Closed-form bounds for a C₂₄H₁₈ hydrocarbon with four hexagons in the Hubbard model

The molecule is C₂₄H₁₈, with the SMILES C=Cc1cc(C=Cc2ccccc2)cc2cc3ccccc3cc12. Its 24 carbons, numbered in that order, have one π orbital each, and the 27 bonds are 1–2–…–13, 14–15–…–24, 3–24, 5–14, 8–13, 15–24 and 17–22. The Hamiltonian is H = −t Σ hᵢⱼ + U Σ nᵢ↑nᵢ↓, where hᵢⱼ = Σσ (c†ᵢσ cⱼσ + h.c.) hops along a bond. Here t = 1 and U = 2.4, so energies are in units of t.

We bracket E₀, the lowest energy of this finite lattice model with 24 π electrons, from the bond graph and its spectrum. Working figures are rounded, while bounds come from interval arithmetic.

Bounds are rounded outwards (lower ones down, upper ones up), and working figures to the nearest. Gaps and percentages come from the printed bounds.

The graph is bipartite, with the 12 atoms 1, 3, 5, 7, 9, 11, 13, 15, 17, 19, 21 and 23 on one sublattice and 12 on the other, so by Lieb's theorem the ground state has spin 0. Its adjacency matrix A has no zero eigenvalues, and the eigenvalues are ±x, where y = x² solves y¹² − 27y¹¹ + 314y¹⁰ − … + 64 = 0. So x = 2.4675, 2.1802, 2.0831, 1.6908, 1.5689, 1.3386, 1.2312, 1.0604, 1, 0.7815, 0.5850 and 0.3368. Dropping the repulsion gives E₀ ≥ −2Σx ≥ −32.649.

Langer and Mattis's bound splits H − 14.4 by spin, into two copies of Tσ + 0.6Σsᵢ(nᵢσ − ½), where Tσ is one spin's hopping and sᵢ = 2nᵢ,−σ − 1 = ±1 is conserved. With s the diagonal matrix of those signs, each is at least −½tr√(A² + 0.36 − 0.6(As + sA)). Changing sign on one sublattice reverses only the last term, so by concavity it can be dropped:
E₀ ≥ 14.4 − tr√(A² + 0.36) ≈ 14.4 − 2(2.5394 + 2.2613 + 2.1678 + 1.7941 + 1.6797 + 1.4669 + 1.3696 + 1.2184 + 1.1662 + 0.9853 + 0.8380 + 0.6881) = −21.9496, and the certified bound is E₀ ≥ −21.950.

Counting closed walks avoids the eigenvalues. From tr A² = 54, Jensen's inequality gives E₀ ≥ 14.4 − 24√(9/4 + 0.36) ≥ −24.374. The graph has 27 bonds, 37 two-bond paths, 50 three-bond paths, seven three-armed stars and four 6-cycles, so tr A⁴ = 2×27 + 4×37 = 202 and tr A⁶ = 2×27 + 12×37 + 6×50 + 12×7 + 12×4 = 930. The Gauss rule with these moments of y = x² has nodes at the roots of 483y² − 2853y + 2354, 0.99154 and 4.91529, with weights 16.30251 and 7.69749. It can only overestimate √(y + 0.36), whose fourth derivative is negative, so E₀ ≥ −22.233, which recovers 88% of the 2.424 that Jensen lost.

For upper bounds, let the two spins fill the negative levels of −A with opposite staggered potentials ±Δ. At Δ = 0.4, with ω = √(x² + Δ²), each eigenvalue ±x contributes −x²/ω to the hopping energy and Δ/ω to the total staggered moment.

x | eigenvalues | ω | x²/ω | Δ/ω
2.4675 | 2 | 2.500 | 2.435 | 0.160
2.1802 | 2 | 2.217 | 2.144 | 0.180
2.0831 | 2 | 2.121 | 2.046 | 0.189
1.6908 | 2 | 1.737 | 1.646 | 0.230
1.5689 | 2 | 1.619 | 1.520 | 0.247
1.3386 | 2 | 1.397 | 1.283 | 0.286
1.2312 | 2 | 1.295 | 1.171 | 0.309
1.0604 | 2 | 1.133 | 0.992 | 0.353
1.0000 | 2 | 1.077 | 0.929 | 0.371
0.7815 | 2 | 0.878 | 0.696 | 0.456
0.5850 | 2 | 0.709 | 0.483 | 0.564
0.3368 | 2 | 0.523 | 0.217 | 0.765

The hopping energy is −31.124, and the moment per atom is m = 0.3425. Each atom's double occupancy is (1 − mᵢ²)/4, and uneven moments only lower the total, so this spin-density wave's repulsion is at most 14.4(1 − m²) ≈ 12.711, and E₀ ≤ −18.412. A self-consistent unrestricted determinant reaches −18.484, with |n↑ − n↓| = 0.62 (1), 0.49 (14), 0.48 (7), 0.47 (16), 0.46 (2, 4, 6), 0.45 (23), 0.38 (18, 21), 0.35 (3), 0.34 (9, 13, 19, 20), 0.32 (5, 11), 0.30 (24), 0.29 (10, 12), 0.28 (15) and 0.26 (8, 17, 22) on the atoms in brackets.

The free determinant Φ can also be mixed with Σ(nᵢ↑ − ½)(nᵢ↓ − ½)Φ. Φ's bond orders pᵢⱼ = (sign A)ᵢⱼ run from 0.426 on 2–3 to 0.898 on 1–2. Before rounding, they have Σp⁴ = 4.538 over all pairs and Σp³ = 6.606 over bonds. By Wick's theorem the new state has norm² v = (24 + 2×4.538)/16 = 2.067, and lies (32.648 + 2×6.606)/(4v) = 5.547 above Φ. This two-state mixture has about −18.248 + 2.7735 − √(2.7735² + 5.76v), and gives E₀ ≤ −19.901.

With the two-state mixture, −21.950 ≤ E₀ ≤ −19.901, a gap of 10% of that state's binding energy from separate atoms. Redoing the closed-form constructions at other U, with Δ retuned (to 0, the free determinant, for U ≤ 1), gives:

U | E₀ ≥ | ≤ spin-density wave | ≤ two-state mixture | gap to the best of these
0.5 | −29.835 | −29.648 | −29.739 | 0.32%
1 | −27.371 | −26.648 | −26.998 | 1.4%
2 | −23.310 | −20.648 | −21.869 | 6.6%
4 | −17.617 | −12.422 | −12.259 | 42%
8 | −11.396 | −6.599 | 6.293 | 73%
16 | −6.404 | −3.355 | 42.954 | 91%